Ground-state bootstrap of a Kerr oscillator with two-photon driving

A bosonic mode a has, with no cut-off on the number of quanta,
  H = a†²a² − 3a†a − 0.5(a†² + a²) − 0.25(a†³a + a†a³).
Bound its lowest eigenvalue E₀ on both sides.

Bounds, including derived ones, are rounded outwards (lower ones down, upper ones up). Widths and growth factors come from the printed numbers, and keep two significant digits.

Means are taken in a ground state, averaged over a → −a and complex conjugation, so they are real. The equation of motion is
  [a, H] = −0.75a†²a + 2a†a² − 0.25a³ − a† − 3a
For y(m, n) = ⟨a†ᵐaⁿ⟩, stationarity is the recursion
  −0.25(m − 3n) y(m + 2, n) + 2(m − n) y(m + 1, n + 1) − 0.25(3m − n) y(m, n + 2) + 0.25n(3n + 1) y(m + 1, n − 1) + (m − n)(m + n − 4) y(m, n) − 0.25m(3m + 1) y(m − 1, n + 1) + 0.25n²(n − 1) y(m, n − 2) − 0.25m²(m − 1) y(m − 2, n) = 0
Some of its first cases, as ⟨[O, H]⟩ = 0, are
  O = a²: −0.5⟨a⁴⟩ + 4⟨a†a³⟩ − 1.5⟨a†²a²⟩ − 4⟨a²⟩ − 3.5⟨a†a⟩ − 1 = 0
  O = a†a³: 4⟨a†²a⁴⟩ − 2⟨a†³a³⟩ + ⟨a⁴⟩ − 7.5⟨a†²a²⟩ − 4.5⟨a†a⟩ = 0
  O = a⁴: −⟨a⁶⟩ + 8⟨a†a⁵⟩ − 3⟨a†²a⁴⟩ − 13⟨a†a³⟩ − 12⟨a²⟩ = 0
  O = a†a⁵: −0.5⟨a†a⁷⟩ + 8⟨a†²a⁶⟩ − 3.5⟨a†³a⁵⟩ + ⟨a⁶⟩ + 8⟨a†a⁵⟩ − 20⟨a†²a⁴⟩ − 25⟨a†a³⟩ = 0
No operator lowers the ground energy, so ⟨O†[H, O]⟩ ≥ 0:
  O = a: ⟨a†a³⟩ − 2⟨a†²a²⟩ + ⟨a²⟩ + 3⟨a†a⟩ ≥ 0
  O = a†: −⟨a†a³⟩ + 2⟨a†²a²⟩ − 2.5⟨a²⟩ + ⟨a†a⟩ − 3 ≥ 0
  O = a†a: ⟨a†a³⟩ + 2⟨a²⟩ ≥ 0
  O = a²: 2⟨a†²a⁴⟩ − 4⟨a†³a³⟩ + 3.5⟨a†a³⟩ + 4⟨a†²a²⟩ + ⟨a²⟩ ≥ 0
  O = a†²: −2⟨a†²a⁴⟩ + 4⟨a†³a³⟩ − 13.5⟨a†a³⟩ + 20⟨a†²a²⟩ − 17⟨a²⟩ + 8⟨a†a⟩ − 8 ≥ 0

For a short certificate, H equals −8.46 + v†Gv, where the positive pivots of G's Gaussian elimination show that it is a sum of squares:
  v = (a², a†a, a†², 1), G = [0.136, 0.035, 0, −0.664; 0.035, 0.755, −0.285, −2.0955; 0, −0.285, 0.109, 0.734; −0.664, −2.0955, 0.734, 8.242], pivots ≈ 0.14, 0.75, 1.2×10⁻⁴, 0.021
So E₀ ≥ −8.46.

By themselves, squares O†O with O above degree 2 add nothing, since their leading terms can't cancel. They count in the rows that impose both ⟨O†O⟩ ≥ 0 and ⟨O†[H, O]⟩ ≥ 0. The table has the least and greatest ⟨H⟩ that the constraints allow, for all O up to a degree, from exactly checked semidefinite duals. The width between them is relative to 0.206, the best upper bound's gain over the best coherent state, whose energy is about −8.

constraints | free moments | lower | upper | width | seconds
squares only | 5 | −8.432 | none | — | 0.02
both, degree 2 | 6 | −8.432 | −2.695 | 28 | 0.05
both, degree 3 | 8 | −8.289 | −7.518 | 3.7 | 0.07
both, degree 4 | 10 | −8.2116 | −8.127 | 0.41 | 0.09
both, degree 5 | 12 | −8.206028782 | −8.2005 | 0.027 | 0.1
both, degree 6 | 14 | −8.206028778 | −8.206028775 | 1.5×10⁻⁸ | 0.3

A trial state with 70 oscillator states gives E₀ ≤ −8.206028776. With constraints left out at degree 5, and a looser tolerance that alone can cost up to 3×10⁻⁹, each bound's distance from the opposite end of the best interval, [−8.206028778, −8.206028776], grows by the factor in brackets:

restriction | lower | upper
O above degree 2 only annihilates | −8.432 (×3.8×10⁷) | −2.989 (×940)
O above degree 2 has at most one creation operator | −8.263 (×9.5×10⁶) | −7.473 (×130)
⟨O†[H, O]⟩ ≥ 0 only to degree 4, stationarity kept | −8.206028784 (×1.3) | −8.194 (×2.2)
⟨O†O⟩ only to degree 4 | −8.206028852 (×13) | −8.2005 (×1.0)

With ⟨H⟩ at most the trial state's energy, the constraints bound other means, beside uncertified values.

mean of | certified at degree 5 | an optimum with squares only
a†a | [3.99434, 3.99435] | 4.05
a†²a² | [15.15932, 15.15934] | 15.02
a†² + a² | [7.67156, 7.67157] | 7.71

The best coherent state, rounded to a = 2, gives E₀ ≤ −8.000. On the Fock states |2⟩, |4⟩, |6⟩, |8⟩, |10⟩,
  H = [−4, −2√3, 0, 0, 0; −2√3, 0, −1.5√30, 0, 0; 0, −1.5√30, 12, −4√14, 0; 0, 0, −4√14, 32, −7.5√10; 0, 0, 0, −7.5√10, 60],
and the vector (0.85, 1, 0.63, 0.3, 0.1) gives E₀ ≤ −8.09. The ratio ⟨a†²a²⟩/⟨a†a⟩² is in [0.9501, 0.9502], so the number distribution is narrower than Poisson's.